A one-dimensional cluster ABCD with contact forces

The real line holds one particle A of mass 1, one particle B of mass 1, one particle C of mass 1 and one particle D of mass 2. H = Σpᵢ²/2mᵢ + Σgᵢⱼδ(xᵢ − xⱼ) over six pairs (ħ = 1), where g(AB) = 2, g(AC) = 1, g(AD) = −1, g(BC) = −2, g(BD) = −4 and g(CD) = 1. Is ABCD stable, and where is the bottom E of its spectrum?

Decimal bounds are rounded outwards (lower ones down, upper ones up). Percentages come from the printed bounds.

A pair of reduced mass μ has the cusp exp(−κ|x|), with κ = −μg: κ(AB) = −2 × 1/2 = −1, κ(AC) = −1 × 1/2 = −1/2, κ(AD) = 1 × 2/3 = 2/3, κ(BC) = 2 × 1/2 = 1, κ(BD) = 4 × 2/3 = 8/3 and κ(CD) = −1 × 2/3 = −2/3. So AD is bound at −½ × 2/3 × 1 = −1/3, BC is bound at −½ × 1 × 2 = −1 and BD is bound at −½ × 8/3 × 4 = −16/3.

Hall–Post: the internal kinetic energy is the sum of the pairs' relative ones with weights (mᵢ + mⱼ)/5, and each weight divides that pair's energy. Dropping the AB, AC and CD repulsion leaves E ≥ −(1/3)/(3/5) − 1/(2/5) − (16/3)/(3/5) = −215/18 ≥ −11.9445.

Barta: E is at least the least Hψ/ψ of any positive ψ. The product ψ of the six cusps cancels every δ, and decays in each gap at the rate a = Σκ of the pairs spanning it. With vᵢ = −∂ᵢ ln ψ/mᵢ, the twelve orderings up to reflection have
ordering | a | v | Hψ/ψ = −Σ½mv²
ABCD | −5/6, 23/6, 8/3 | 5/6, −14/3, 7/6, 4/3 | −493/36
ABDC | −5/6, 23/6, −1/6 | 5/6, −14/3, 2, −1/6 | −61/4
ACBD | −5/6, 0, 8/3 | 5/6, −5/6, −8/3, 4/3 | −217/36
ACDB | −5/6, 0, 8/3 | 5/6, −5/6, −4/3, 8/3 | −217/36
ADBC | −5/6, 1/2, −1/6 | 5/6, −2/3, 2/3, −1/6 | −37/36
ADCB | −5/6, 1/2, 8/3 | 5/6, −2/3, −13/6, 8/3 | −241/36
BACD | 8/3, 23/6, 8/3 | −8/3, −7/6, 7/6, 4/3 | −241/36
BADC | 8/3, 23/6, −1/6 | −8/3, −7/6, 2, −1/6 | −33/4
BCAD | 8/3, 1/2, 8/3 | −8/3, 13/6, −13/6, 4/3 | −361/36
BDAC | 8/3, 0, −1/6 | −8/3, 4/3, 1/6, −1/6 | −193/36
CABD | −1/6, 0, 8/3 | 1/6, −1/6, −8/3, 4/3 | −193/36
CBAD | −1/6, 1/2, 8/3 | 1/6, −2/3, −13/6, 4/3 | −157/36
The least value, in ABDC, proves E ≥ −61/4 = −15.2500. The rate between A and BCD is −5/6, so ψ is not normalizable and is no trial state.

The v need not be a gradient. Squaring ∂ᵢ + mᵢvᵢ proves E ≥ −max Σ½mv² whenever the separation speeds of two neighbours, before and after their exchange, add up to at least −2g: −4 for AB, −2 for AC, 2 for AD, 4 for BC, 8 for BD and −2 for CD. The optimum rounds to this, with v reversed and negated in mirror images.
ordering | v | Σ½mv²
ABCD | 0, −2.89, 1.77, 0.56 | 6.0561
ABDC | 0, −2.97, 1.25, 0.46 | 6.07875
ACBD | 0, −1.39, −2.05, 1.73 | 6.0602
ACDB | 0, −0.46, −1.25, 2.97 | 6.07875
ADBC | 0, −1.73, 2.05, 1.39 | 6.0602
ADCB | 0, −0.56, −1.77, 2.89 | 6.0561
BACD | −1.24, −1.05, 0.91, 0.68 | 2.1965
BADC | −1.4, −1.75, 1.25, 0.63 | 4.2722
BCAD | −1.87, 1.41, −1.7, 1.07 | 5.3324
BDAC | −2.93, 1.15, 0.47, 0.15 | 5.73665
CABD | −0.45, −0.56, −2.31, 1.67 | 5.715
CBAD | −1.08, −0.12, −2.14, 1.67 | 5.6691
In ABDC, for instance, AB has −2.97 − 0.35 = −3.32 with BADC, BD has 4.22 + 3.78 = 8 with ADBC and DC has −0.79 − 1.21 = −2 with ABCD. Hence E ≥ −6.07875.

For an upper bound, let the rate in a gap depend freely on the two groups that it separates: a = 0.01 for A–BCD, 3.2 for B–ACD, 0.74 for C–ABD, 2.8 for D–ABC, 3.2 for AB–CD, 0.75 for AC–BD and 2.7 for AD–BC.
ordering | probability | v | Σ½mv² | contacts Σga
ABCD | 0.0542 | −0.01, −3.19, 0.4, 1.4 | 7.128 | 0.02 − 6.4 + 2.8 = −3.58
ABDC | 0.2051 | −0.01, −3.19, 1.23, 0.74 | 6.875 | 0.02 − 12.8 + 0.74 = −12.04
ACBD | 0.2313 | −0.01, −0.74, −2.05, 1.4 | 4.335 | 0.01 − 1.5 − 11.2 = −12.69
ACDB | 0.2024 | −0.01, −0.74, −1.225, 3.2 | 6.894 | 0.01 + 0.75 − 12.8 = −12.04
ADBC | 0.2431 | −0.01, −1.345, 1.96, 0.74 | 4.004 | −0.01 − 10.8 − 1.48 = −12.29
ADCB | 0.0562 | −0.01, −1.345, −0.5, 3.2 | 7.054 | −0.01 + 2.7 − 6.4 = −3.71
BACD | 0.0002 | −3.2, 0, 0.4, 1.4 | 7.160 | 6.4 + 3.2 + 2.8 = 12.4
BADC | 0.0006 | −3.2, 0, 1.23, 0.74 | 6.907 | 6.4 − 3.2 + 0.74 = 3.94
BCAD | 0.0002 | −3.2, 0.5, −0.1, 1.4 | 7.210 | −6.4 + 2.7 − 2.8 = −6.5
BDAC | 0.0027 | −3.2, 1.225, 0.01, 0.74 | 6.894 | −12.8 − 0.75 + 0.74 = −12.81
CABD | 0.0031 | −0.74, −0.01, −2.05, 1.4 | 4.335 | 0.74 + 1.5 − 11.2 = −8.96
CBAD | 0.0009 | −0.74, −1.96, −0.1, 1.4 | 4.160 | −1.48 + 5.4 − 2.8 = 1.12
The unrounded entries give E ≤ −5.6826, and sums of 3, 8 and 24 such functions give −5.7326, −5.7795 and −5.8027 (0.75 s).

Against E ≤ −5.8027, relative gaps are 106% for Hall–Post, 163% for Barta and 4.6% for the unrounded v, whose bound is −6.0676 (20 ms). Dropping the AB repulsion lowers that to −6.218. Dropping the AC repulsion costs less than 0.002. Dropping the CD repulsion lowers that to −6.703.

The same bound on the fragments gives thresholds of at least −6.0676 for A + BCD, at least −5.3334 for C + ABD, −16/3 for AC + BD, −4/3 for AD + BC, at least −1.0001 for D + ABC, at least −0.3334 for B + ACD and 0 for AB + CD. The upper bound is not below the value for A + BCD, so stability is left open.